An expectation value from energy bounds for a cosh-type well on the line

(a) A particle on the line has H = −d²/dx² + V with V = (1/4) cosh⁴x − 6 sech⁴x + 6 sech⁶x (ħ²/2m = 1). E₀ is its lowest energy. Enclose ⟨sech²x⟩₀, the average in the eigenstate of energy E₀.
(b) As in (a), with V = 4 cosh⁴x − 6 sech⁴x + 6 sech⁶x.

Bounds are rounded outwards (lower ones down, upper ones up). Gaps and percentages come from the rounded numbers as printed.

(a) The ground state has no node, so work among even states. Put y = sech²x ∈ (0, 1], so that y′ = −2y tanh x, tanh²x = 1 − y and V = 1/(4y²) − 6y² + 6y³.

If H + λO ≥ e, then E₀ + λ⟨O⟩₀ ≥ e. With an upper bound on E₀, each sign of λ bounds ⟨O⟩₀ from one side. Here O = y. Take ψ = (1 − y/2)φ with φ = sech³x, so that ψ′/φ = (5y/2 − 3) tanh x. Averaging over the normalized φ², ⟨yⁿ⁺¹⟩/⟨yⁿ⟩ = 2(n + 3)/(2n + 7), so ⟨1/y²⟩ = 15/8, ⟨1/y⟩ = 5/4, ⟨y⟩ = 6/7, ⟨y²⟩ = 16/21, ⟨y³⟩ = 160/231, ⟨y⁴⟩ = 640/1001 and ⟨y⁵⟩ = 256/429. Then
  norm = ⟨1 − y + y²/4⟩ = 1 − 6/7 + 4/21 = 1/3
  kinetic = ⟨9 − 24y + 85y²/4 − 25y³/4⟩ = 9 − 144/7 + 340/21 − 1000/231 = 67/231
  potential = ⟨1/(4y²) − 1/(4y) + 1/16 − 6y² + 12y³ − 15y⁴/2 + 3y⁵/2⟩ = 15/32 − 5/16 + 1/16 − 32/7 + 640/77 − 4800/1001 + 128/143 = 1887/32032
and E₀ ≤ (67/231 + 1887/32032)/(1/3) = 33533/32032 < 1.05. That decimal is used below.

For real W(x), integrating ‖ψ′ + Wψ‖² by parts gives H = A†A + U, with A = d/dx + W and U = V + W′ − W². As A†A ≥ 0, H ≥ inf U, and a number lies under U if the difference can be written with no negative term.

With λ = 5, V becomes 1/(4y²) + 5y − 6y² + 6y³. For W = (1/(2y) − 5y²/4) tanh x,
  W′ = 1/y − 1/2 + 5y² − 25y³/4 and W² = 1/(4y²) − 1/(4y) − 5y/4 + 5y²/4 + 25y⁴/16 − 25y⁵/16
  U = 5/(4y) − 1/2 + 25y/4 − 9y²/4 − y³/4 − 25y⁴/16 + 25y⁵/16
  y(U − 13/3) = 5/4 − 29y/6 + 25y²/4 − 9y³/4 − y⁴/4 − 25y⁵/16 + 25y⁶/16 = (y − 2/3)²[(y − 2/3)²(91/36 + 125y/48 + 25y²/16) + (100/81 − 65y/108)] + (1/4)(y − 71/81)² + 65/6561 ≥ 0
so H + 5O ≥ 13/3 > 4.333. Hence ⟨O⟩₀ ≥ (13/3 − 1.05)/5 = 197/300 > 0.656.

With λ = −5, V becomes 1/(4y²) − 5y − 6y² + 6y³. For W = (61/20 − 7y/5) tanh x,
  W′ = 117y/20 − 21y²/5 and W² = 3721/400 − 7137y/400 + 21y²/2 − 49y³/25
  U = 1/(4y²) − 3721/400 + 7477y/400 − 207y²/10 + 199y³/25
  y²(U + 157/50) = 1/4 − 493y²/80 + 7477y³/400 − 207y⁴/10 + 199y⁵/25 = (y − 1/2)²[(y − 7/8)²(119/100 + 199y/25) + (419/6400 − 79y/1600)] + (27/3200)(y − 5/6)² ≥ 0
so H − 5O ≥ −157/50 = −3.14. Hence ⟨O⟩₀ ≤ (−157/50 − 1.05)/(−5) = 419/500 = 0.838.

So 0.656 ≤ ⟨sech²x⟩₀ ≤ 0.838, a gap of 87% of the observable's standard deviation (0.210). Numerically (uncertified) ⟨sech²x⟩₀ ≈ 0.7770. On the same scale the lower bound misses it by 58%, and the upper by 29%.

(b) Put y = sech²x ∈ (0, 1], so that y′ = −2y tanh x, tanh²x = 1 − y and V = 4/y² − 6y² + 6y³.

Take ψ = (1 − 2y/3)φ with φ = (sech x)^(13/2), so that ψ′/φ = (17y/3 − 13/2) tanh x. Averaging over the normalized φ², ⟨yⁿ⁺¹⟩/⟨yⁿ⟩ = (2n + 13)/(2(n + 7)), so ⟨1/y²⟩ = 40/33, ⟨1/y⟩ = 12/11, ⟨y⟩ = 13/14, ⟨y²⟩ = 195/224, ⟨y³⟩ = 1105/1344, ⟨y⁴⟩ = 4199/5376 and ⟨y⁵⟩ = 4199/5632. Then
  norm = ⟨1 − 4y/3 + 4y²/9⟩ = 1 − 26/21 + 65/168 = 25/168
  kinetic = ⟨169/4 − 1391y/12 + 952y²/9 − 289y³/9⟩ = 169/4 − 18083/168 + 1105/12 − 319345/12096 = 3575/12096
  potential = ⟨4/y² − 16/(3y) + 16/9 − 6y² + 14y³ − 32y⁴/3 + 8y⁵/3⟩ = 160/33 − 64/11 + 16/9 − 585/112 + 1105/96 − 4199/504 + 4199/2112 = 11119/14784
and E₀ ≤ (3575/12096 + 11119/14784)/(25/168) = 34849/4950 < 7.041. That decimal is used below.

With λ = 4, V becomes 4/y² + 4y − 6y² + 6y³. For W = (13/2 − 33y/8) tanh x,
  W′ = 59y/4 − 99y²/8 and W² = 169/4 − 767y/8 + 4521y²/64 − 1089y³/64
  U = 4/y² − 169/4 + 917y/8 − 5697y²/64 + 1473y³/64
  y²(U − 83/8) = 4 − 421y²/8 + 917y³/8 − 5697y⁴/64 + 1473y⁵/64 = (1 − y)[(y − 2/3)²[y(565/16 − 1473y/64) + 139/16] + (5/36 − y/9)] ≥ 0
so H + 4O ≥ 83/8 = 10.375. Hence ⟨O⟩₀ ≥ (83/8 − 7.041)/4 = 1667/2000 > 0.833.

With λ = −4, V becomes 4/y² − 4y − 6y² + 6y³. For W = (67/10 − 17y/5) tanh x,
  W′ = 27y/2 − 51y²/5 and W² = 4489/100 − 1809y/20 + 1428y²/25 − 289y³/25
  U = 4/y² − 4489/100 + 1999y/20 − 1833y²/25 + 439y³/25
  y²(U − 33/10) = 4 − 4819y²/100 + 1999y³/20 − 1833y⁴/25 + 439y⁵/25 = (1 − y)[y(y − 2/3)²(2426/75 − 439y/25) + (2023/300)(y − 824/1071)² + 356/42525] ≥ 0
so H − 4O ≥ 33/10 = 3.3. Hence ⟨O⟩₀ ≤ (33/10 − 7.041)/(−4) = 3741/4000 < 0.936.

So 0.833 ≤ ⟨sech²x⟩₀ ≤ 0.936, a gap of 84% of the observable's standard deviation (0.123). Numerically (uncertified) ⟨sech²x⟩₀ ≈ 0.8911. On the same scale the lower bound misses it by 47%, and the upper by 37%.